Stability against breakup of charges (−3, +4, +1, −2) of masses (5, 3, 1.5, 1)

Four point charges move in continuous three-dimensional space, with H = Σ pᵢ²/2mᵢ + Σᵢ<ⱼ qᵢqⱼ/rᵢⱼ and ħ = 1. Particles 1 to 4 have charges −3, +4, +1, −2 and masses 5, 3, 1.5, 1. E is the bottom of the spectrum, at zero total momentum. Labels such as 12 name groups of particles. Is there a bound state, and by how much?

All bounds are rounded outwards (lower ones down, upper ones up). Percentages come from the printed numbers and, except the first trial function's, are rounded down.

By the HVZ theorem the continuum starts at the lowest breakup into two fragments. A trial energy proves binding only against lower bounds on those. A fragment with no attraction counts as 0, and a pair with attraction −g/r and ν = 1/mᵢ + 1/mⱼ has −g²/(2ν). Triples are bounded below by a verified local energy (Barta) or by their pairs. Upper bounds come from Gaussians or from their own breakups. Rounded outwards:
12: g = 12, ν = 8/15, energy −135
13: g = 3, ν = 13/15, energy [−5.193, −5.192]
24: g = 8, ν = 4/3, energy −24
34: g = 2, ν = 5/3, energy −1.2
123: [−135.199, −135.000], not shown to be below its pair 12
124: [−137.100, −136.836], at least 1.3% below its pair 12
134: [−5.200, −5.192], not shown to be below its pair 13
234: [−24.055, −24.000], not shown to be below its pair 24

The breakups are:
fragments | their charges | energy
124 + 3 | −1, +1 | [−137.100, −136.836]
12 + 34 | +1, −1 | −136.2
123 + 4 | +2, −2 | [−135.199, −135.000]
13 + 24 | −2, +2 | [−29.193, −29.192]
234 + 1 | +3, −3 | [−24.055, −24.000]
134 + 2 | −4, +4 | [−5.200, −5.192]
14 + 23 | −5, +5 | 0
The lowest is 124 + 3. If the lowest breakup has oppositely charged fragments, their 1/r tail binds them. Here every breakup is of that type. So the system is bound whatever a trial function gives.

A first trial function is exp(−Σ aᵢⱼrᵢⱼ²), with a₁₂ = 140, a₁₃ = 0.13, a₂₄ = 0.60, a₃₄ = 0.18 and the rest zero. Its kinetic energy is (3/2)Σaν ≈ (3/2)(140 × 8/15 + 0.13 × 13/15 + 0.60 × 4/3 + 0.18 × 5/3) ≈ 113.8. Each ⟨1/r⟩ is √(8/(πΩ)), where Ω is the pair's resistance in a network of conductances aᵢⱼ: Ω₁₂ = 0.007139, Ω₁₃ = 3.727, Ω₁₄ = 1.486, Ω₂₃ = 3.727, Ω₂₄ = 1.481, Ω₃₄ = 3.487. The potential energy is −12 × 18.89 − 3 × 0.8266 + 6 × 1.309 + 4 × 0.8266 − 8 × 1.311 − 2 × 0.8546 ≈ −230.2. The total, about −116.4, is 15% short of −137.100.

Sums of such Gaussians, with every aᵢⱼ locally optimized as a random search adds terms, under a growing cap on their widths, give in ball arithmetic the upper bounds U. Margins are relative, and rounded down.
Gaussians | U | margin below −137.100 | below −136.836 (no proof) | seconds
1 | −116.5 | −15.1% | −14.9% | 0.02
3 | −136.1 | −0.730% | −0.538% | 0.07
8 | −137.0 | −0.0730% | 0.119% | 0.4
20 | −137.314 | 0.156% | 0.349% | 1.0
60 | −137.385 | 0.207% | 0.401% | 2.4
200 | −137.392 | 0.212% | 0.406% | 9.4

U first passes −137.100 with 20 Gaussians. The system is bound, by at least 0.292. A separate splitting of H into triples gives E ≥ −137.90, so the binding energy is at most 1.07.

In the last trial state (⟨1/r⟩ is rounded so as to raise the energy, and ⟨r⟩ is uncertified):
pairs | qᵢqⱼ | ⟨1/r⟩ | ⟨r⟩ | ⟨r⟩ of the pair alone
12 | −12 | 22.483 | 0.0667 | 0.0667
13 | −3 | 0.84996 | 1.54 | 0.433
14 | +6 | 1.8019 | 0.834 | –
23 | +4 | 0.84901 | 1.54 | –
24 | −8 | 1.8273 | 0.834 | 0.250
34 | −2 | 1.0093 | 1.48 | 1.25